Is the CCSD density matrix that of any state? Oxazole (C₃H₃NO) with C2–H2 at 1.6 Å, (10e, 9o)

The model geometry is planar Cs, with these bond lengths in Å: C1–C2 1.36; C1–N 1.37; C2–O 1.35; C3–O 1.34; C3–N 1.29; C1–H1 1.07; C2–H2 1.07; C3–H3 1.07. Angles: N–C1–C2 108°, O–C2–C1 108°, H1–C1–C2 130°, H2–C2–C1 134°, H3–C3–N 126°. From there C2–H2 is set to 1.6 Å, the pieces moving rigidly. H is the Coulomb Hamiltonian of 10 electrons in the 9 natural orbitals of a ¹A′ CASSCF/6-31G solution, with 13 inner orbitals (13 a′) kept full. This finite model is defined by its integrals in double precision, and its lower bounds say nothing about the continuum.

Orbitals (Cs labels; main atomic weights):
1 (a″): π(C–O); O 2p 78%, C3 2p 13%
2 (a′): σ(C3–O); O 2p 62%, C3 2p 24%
3 (a″): π(C–N); N 2p 47%, C1 2p 32%
4 (a′): σ(C2–H2); H2 1s 45%, C2 2p 37%
5 (a″): π(C1–C2, C3–N); C2 2p 41%, C3 2p 27%, C1 2p 21%
6 (a″): π*(C–C, C–O, C–N); C2 2p 34%, C3 2p 29%, C1 2p 15%
7 (a′): σ*(C2–H2); H2 1s 54%, C2 2p 27%
8 (a″): π*(C–C, C–N); N 2p 36%, C1 2p 32%, C3 2p 21%
9 (a′): σ*(C3–O); C3 2p 37%, O 2p 25%, C3 2s 20%

The determinant Φ with occupations |222220000⟩ lies at −244.4003 hartree. E is H's lowest singlet eigenvalue, in millihartree (mEh) from there, and −E will be called the correlation energy. Which positivity conditions do the CCSD moments break, and does that take the CCSD energy below E?

Energy bounds are rounded outwards (lower ones down, upper ones up), and the Hartree–Fock, MP2, CCSD and CCSD(T) energies towards E. The bounds' gaps, and the percentages that follow, come from the printed numbers.

⟨H⟩ is linear in the one- and two-electron density matrices (the moments), so its minimum under conditions that every state obeys is a lower bound, here certified in interval arithmetic. The minimizing moments are called the optimum. With annihilators a, occupations n = a†a and their total N, ⟨B†B⟩ ≥ 0 for any linear combination B of monomials aa (D), a†a† (Q) or a†a (G). For aaa (T1) or a†aa (T2), the three-electron terms cancel in ⟨B†B + BB†⟩ ≥ 0. The moments are spin-invariant, and obey the sum rules ⟨X(N − 10)⟩ = ⟨XS_z⟩ = 0 for X = 1 or a†a.

Full CI (2,676 ¹A′ functions) gives a state Ψ with the leading weights |222220000⟩ 0.870, |222020200⟩ 0.036, |221211010⟩ 0.022, |222202000⟩ 0.016, |220220020⟩ 0.0099, |222200020⟩ 0.0061. Ψ proves E ≤ −138.901 and is numerically exact, so a lower bound's gap to that is its own slack. MP2, CCSD (iterated from the CISD amplitudes) and CCSD(T) are floating-point values for the same H, on the restricted Hartree–Fock solution that Φ relaxes to. Its HOMO–LUMO gap is 0.56 hartree. In mEh from Φ, it lies at −0.760, MP2 at −93.860, CCSD at −136.852 and CCSD(T) at −138.457.

The CCSD moments are symmetrized matrix elements between its left (Λ) and right states. They obey the sum rules and give its energy, but since the two states differ, squares need not be positive. Like the optima, they are uncertified. In this selection, n with no arrow counts both spins, and S is an orbital's spin.
rounded mean of | Ψ | CCSD | DQG+T1+T2 | DQG
n₁ | 1.982 | 1.984 | 1.981 | 1.972
n₂ | 1.975 | 1.977 | 1.975 | 1.970
n₃ | 1.944 | 1.947 | 1.943 | 1.932
n₄ | 1.913 | 1.914 | 1.912 | 1.907
n₅ | 1.913 | 1.915 | 1.911 | 1.899
n₆ | 0.092 | 0.088 | 0.094 | 0.110
n₇ | 0.087 | 0.086 | 0.088 | 0.103
n₈ | 0.069 | 0.066 | 0.070 | 0.077
n₉ | 0.025 | 0.024 | 0.025 | 0.030
a†₇↑a†₇↓a₄↓a₄↑ | −0.193 | −0.193 | −0.194 | −0.200
a†₆↑a†₆↓a₅↓a₅↑ | −0.130 | −0.131 | −0.130 | −0.121
a†₈↑a†₈↓a₃↓a₃↑ | −0.103 | −0.104 | −0.104 | −0.128
S₆·S₈ | −0.015 | −0.015 | −0.016 | −0.009
S₃·S₅ | −0.013 | −0.013 | −0.014 | −0.012

An eigenvalue is the least value of a condition's mean square over B with coefficients of norm 1. For the CCSD moments:
condition | eigenvalue | its operator B
D | −0.00018 | 0.82 a₇↓a₇↑ − 0.32 a₈↓a₆↑ + 0.32 a₈↑a₆↓ − 0.29 a₆↓a₆↑ + 0.16 a₄↓a₄↑ + …
Q | −0.00027 | 0.51 a†₄↑a†₄↓ − 0.49 a†₃↑a†₅↓ + 0.49 a†₃↓a†₅↑ − 0.42 a†₅↑a†₅↓ + 0.11 a†₃↑a†₃↓ + …
G | −0.00038 | 0.48 a†₄↑a₇↑ + 0.48 a†₄↓a₇↓ + 0.44 a†₅↑a₆↑ + 0.44 a†₅↓a₆↓ − 0.15 a†₁↑a₆↑ + …
T1 | −0.00005 | 0.48 a₆↓a₆↑a₁↑ + 0.44 a₈↓a₆↑a₁↑ − 0.36 a₆↓a₆↑a₅↑ + 0.26 a₈↑a₆↓a₃↑ − 0.26 a₈↑a₆↓a₁↑ + …
T2 | −0.00034 | 0.51 n₇↑a₄↑ + 0.49 n₇↓a₄↑ − 0.43 n₄↓a₄↑ − 0.29 a†₄↓a₇↓a₇↑ − 0.16 a†₆↑a₇↑a₅↑ + …

CCSD violates D, for example on orbitals 1 [π(C–O)], 3 [π(C–N)], 5 [π(C1–C2, C3–N)], 6 [π*(C–C, C–O, C–N)] and 8 [π*(C–C, C–N)]. Take B₁ = a₅↑a₁↑, B₂ = a₅↑a₃↑ and B₃ = a₈↑a₆↑.
rounded mean of | Ψ | CCSD
B₁†B₁ = n₁↑n₅↑ | 0.947556 | 0.949701
B₂†B₂ = n₃↑n₅↑ | 0.931175 | 0.932314
B₃†B₃ = n₆↑n₈↑ | 0.003308 | 0.001821
B₁†B₂ = n₅↑a†₁↑a₃↑ | 0.000651 | 0.001473
B₁†B₃ = a†₁↑a†₅↑a₈↑a₆↑ | −0.016216 | −0.015093
B₂†B₃ = a†₃↑a†₅↑a₈↑a₆↑ | −0.038920 | −0.038725
For B = B₁ + 3B₂ + 68B₃, the last column gives ⟨B†B⟩ = 0.949701 + 9×0.932314 + 4624×0.001821 + 6×0.001473 − 136×0.015093 − 408×0.038725 = −0.082779, against 6.543493 in Ψ.

CCSD violates Q, for example on orbitals 3 [π(C–N)], 5 [π(C1–C2, C3–N)], 6 [π*(C–C, C–O, C–N)] and 8 [π*(C–C, C–N)]. Take B₁ = a†₆↑a†₈↑ and B₂ = a†₃↑a†₅↑.
rounded mean of | Ψ | CCSD
B₁†B₁ = (1−n₆↑)(1−n₈↑) = 1 − n₆↑ − n₈↑ + n₆↑n₈↑ | 0.92273 | 0.92473
B₂†B₂ = (1−n₃↑)(1−n₅↑) = 1 − n₃↑ − n₅↑ + n₃↑n₅↑ | 0.00274 | 0.00157
B₁†B₂ = a₈↑a₆↑a†₃↑a†₅↑ = a†₃↑a†₅↑a₈↑a₆↑ | −0.03892 | −0.03872
In the last column the cross term's size exceeds the Cauchy–Schwarz limit √(0.92473×0.00157) = 0.03810. For B = B₁ + 22B₂, ⟨B†B⟩ = 0.92473 + 484×0.00157 − 44×0.03872 = −0.01907, against 0.53641 in Ψ.

The lower bounds L are:
conditions | L | gap over −E | seconds
DQ | −1145.541 | 725% | 0.7
DQG | −157.560 | 13% | 1.4
DQG+T1 | −145.381 | 4.7% | 2.4
DQG+T1+T2 | −139.725 | 0.59% | 25
Each comes with an identity ⟨H⟩ − L = a sum of squares, which holds for any moments that obey the sum rules. Split by condition, the certificates found give, in mEh:
certificate | moments | D | Q | G | T1 | T2 | rounding | ⟨H⟩ − L
DQ | Ψ | 78.994 | 927.645 | – | – | – | 0.001 | 1006.640
DQ | CCSD | 78.234 | 930.456 | – | – | – | −0.001 | 1008.689
DQG | Ψ | 1.317 | 4.468 | 12.872 | – | – | 0.002 | 18.659
DQG | CCSD | 1.293 | 4.664 | 14.751 | – | – | 0.000 | 20.708
DQG+T1 | Ψ | 0.038 | 0.525 | 2.464 | 3.451 | – | 0.002 | 6.480
DQG+T1 | CCSD | 0.051 | 0.632 | 4.415 | 3.430 | – | 0.001 | 8.529
DQG+T1+T2 | Ψ | 0.009 | 0.030 | 0.292 | 0.037 | 0.455 | 0.001 | 0.824
DQG+T1+T2 | CCSD | 0.004 | 0.082 | 0.891 | 0.060 | 1.836 | 0.000 | 2.873

CCSD is at least 2.049 mEh above E (about 1.5% of −E), although no state has its moments. CCSD(T) is at least 0.444 mEh above E (about 0.32% of −E). MP2 is at least 45.041 mEh above E (about 32% of −E).